Proving the ground-state spin of a seven-site cluster with 15 bonds as a hopping varies

The seven sites have one orbital each, and the 15 bonds are 1–2–3–4–5, 1–4, 1–6, 1–7, 2–4, 2–5, 2–6, 2–7, 3–6, 3–7, 4–6 and 4–7. The Hamiltonian is H = −t Σ hᵢⱼ + U Σ nᵢ↑nᵢ↓, where hᵢⱼ = Σσ (c†ᵢσ cⱼσ + h.c.) hops along a bond. Here t = 1 and U = 6, so energies are in units of t.

Let H(λ) be this Hamiltonian with the hopping on 1–6, 1–7, 3–6 and 3–7 multiplied by λ. E(S) is the finite model's lowest energy with eight electrons and total spin S. Which spin is lowest at each point of 0.4 ≤ λ ≤ 1?

Lower bounds are rounded down, intervals where the spin is proved are rounded inwards, and those that contain a crossing outwards. Percentages come from the printed intervals.

Values on a grid prove nothing in between, but each E is a minimum of functions linear in λ, and so is concave. It therefore lies above the chord through any two lower bounds, between their points, and below the straight line ⟨H(λ)⟩ of any one trial state, whose slope is that state's hopping energy on the scaled bonds per unit λ. The lower bounds below come from verified Cholesky factorizations (the numbers of multiplets are 490 for S = 0 and 588 for S = 1; 0.6 s in all), and the lines from the lowest state at each point, rounded upwards.

λ | E(0) ≥ | line above E(0) | E(1) ≥ | line above E(1) | other spins ≥
0.4 | 1.4395 | 1.7695 − 0.8248λ | 1.4585 | 1.7462 − 0.7188λ | 1.5040
0.55 | 1.3042 | 1.8412 − 0.9762λ | 1.3137 | 1.9496 − 1.156λ | 1.3667
0.6 | 1.2542 | 1.8683 − 1.0233λ | 1.2532 | 2.0116 − 1.2638λ | 1.3185
1 | 0.7767 | 2.1274 − 1.3506λ | 0.5796 | 2.6595 − 2.0797λ | 0.8917

The lines above E(1) from λ = 0.6 and 1 meet at λ ≈ 0.7941, at a height of 1.0080. The nearest rival chord, under E(0), is at 1.0225 there and clears both ends too, so S = 1 on that whole interval. Between λ = 0.55 and 0.6, the chord under E(1) minus the line 1.8412 − 0.9762λ above E(0) goes from 0.00941 to −0.00228, which gives S = 0 from 0.55 up to 0.590. The points were chosen one at a time, each near the middle of a long stretch that was still open. Using every interval's chords and the lines from its two ends, they decide this much:

point added | proved | share of the range left open
0.4 and 1 | S = 0 on (0.4, 0.429); S = 1 on (0.799, 1) | 62%
0.6 | S = 0 on (0.4, 0.493); S = 1 on (0.598, 1) | 18%
0.55 | S = 0 on (0.4, 0.594); S = 1 on (0.597, 1) | 0.50%

The singlet and the triplet cross somewhere in 0.594 ≤ λ ≤ 0.597. At λ = 0.6 their lines' slopes are −1.0233 and −1.2638, so raising λ favours the triplet.